Quantum free energy of a Mexican hat at T = 1/2

With ħ and Boltzmann's constant 1, H = (p_x² + p_y²)/2 + V on the whole plane, and V = −x² − y² + (x² + y²)². Bound F = −T ln Z, where Z = tr e^(−H/T).

Bounds are rounded outwards (lower ones down, upper ones up), and the gaps between them come from the printed numbers, unless stated otherwise.

Expanded, V = x⁴ + 2x²y² + y⁴ − x² − y².

Take a Gaussian state centred at 0 with covariances [3/10, 0; 0, 3/10] in position and [10/11, 0; 0, 10/11] in momentum. By Wick, ⟨x⁴⟩ = 27/100, ⟨x²y²⟩ = 9/100, ⟨y⁴⟩ = 27/100, ⟨x²⟩ = 3/10 and ⟨y²⟩ = 3/10, so ⟨H⟩ = 10/11 + 27/100 + 9/50 + 27/100 − 3/10 − 3/10 = 283/275. The covariances' product has eigenvalues (n + ½)² = 3/11, 3/11, and those Bose occupations give the entropy S = Σ[(n + 1)ln(n + 1) − n ln n] ≈ 0.2142. Any state has ⟨H⟩ − TS ≥ F (Gibbs–Bogoliubov), so F ≤ 0.9220.

Oscillator states |n,m⟩ of frequencies 5/3 and 5/3 have ⟨H⟩ = (27/50)n² + (18/25)nm + (27/50)m² + (17/15)n + (17/15)m + 143/150, whose lowest values are 0.953, 2.627, 2.627, 5.020, 5.380, 5.380. By Peierls's inequality their Boltzmann factors sum to at most Z, so all those with n, m ≤ 17 together give F ≤ 0.9191.

From below, V = (3/4)x² + (3/4)y² − 49/64 + P with P = (x² + y² − 7/8)² ≥ 0. Dropping P lowers every level, and leaves a harmonic well with floor −49/64 and ω² = 3/2, 3/2. The floor plus Σ T ln(2 sinh(ω/2T)), about −0.7656 + 0.5672 + 0.5672, gives F ≥ 0.3688.

Golden–Thompson, tr e^(A+B) ≤ tr e^A e^B, puts F above its classical value: Z ≤ (T/2π) ∫e^(−V/T). The first factor is 0.079577, and interval arithmetic puts the integral at most 5.46201, so F ≥ 0.4166.

Jensen's inequality for paths about their centroid (Feynman–Hibbs) smears V with variance 1/(12T) = 1/6 into x⁴ + 2x²y² + y⁴ + (1/3)x² + (1/3)y² − 1/9. The same formula then bounds Z from below, with an integral of at least 1.9203, so F ≤ 0.9393.

Another split, picked for its gap in a larger basis, is V = 4x² + 4y² − 25/4 + P with P = (x² + y² − 5/2)². Now keep P, and let Π project on the harmonic well's states of few quanta. The levels of ΠHΠ bound F from above. Replacing P by the smaller PΠ(ΠPΠ)⁻¹ΠP (Bazley–Fox) bounds it from below, and changes only finitely many harmonic levels, so the rest sum exactly. Gaps are relative to the estimated mean energy above V's minimum, Δ ≈ 1.29.
quanta | states | F ≥ | F ≤ | gap/Δ | time
1 | 3 | 0.459 | 1.269 | 63% | <0.01 s
2 | 6 | 0.835 | 0.891 | 4.3% | <0.01 s
4 | 15 | 0.8557 | 0.8597 | 0.31% | <0.01 s
6 | 28 | 0.85638 | 0.85701 | 0.049% | <0.01 s
8 | 45 | 0.856465 | 0.856531 | 0.0051% | 0.01 s
12 | 91 | 0.8564766 | 0.8564781 | 0.00012% | 0.03 s
16 | 153 | 0.8564768 | 0.8564769 | 7.8×10⁻⁶% | 0.06 s
With 15 states the first levels lie in [0.901, 0.906], [2.433, 2.440], [2.433, 2.440], [4.33, 4.36], [4.33, 4.36], [4.83, 4.88]. With the first split, 45 states would leave an unrounded gap of 0.46% of Δ.

These are the bounds on F over a range of temperatures, with each simple method's parameters chosen anew.
T | harmonic: F ≥ | classical: F ≥ | 153 states | Gaussian: F ≤ | Peierls: F ≤ | Hibbs: F ≤
1 | −0.143 | 0.144 | [0.478, 0.479] | 0.596 | 0.575 | 0.505
1/2 | 0.368 | 0.416 | [0.856, 0.857] | 0.922 | 0.920 | 0.940
1/4 | 0.455 | 0.320 | [0.901, 0.902] | 0.954 | 0.953 | 1.250
1/8 | 0.460 | 0.157 | [0.902, 0.903] | 0.954 | 0.954 | 3.014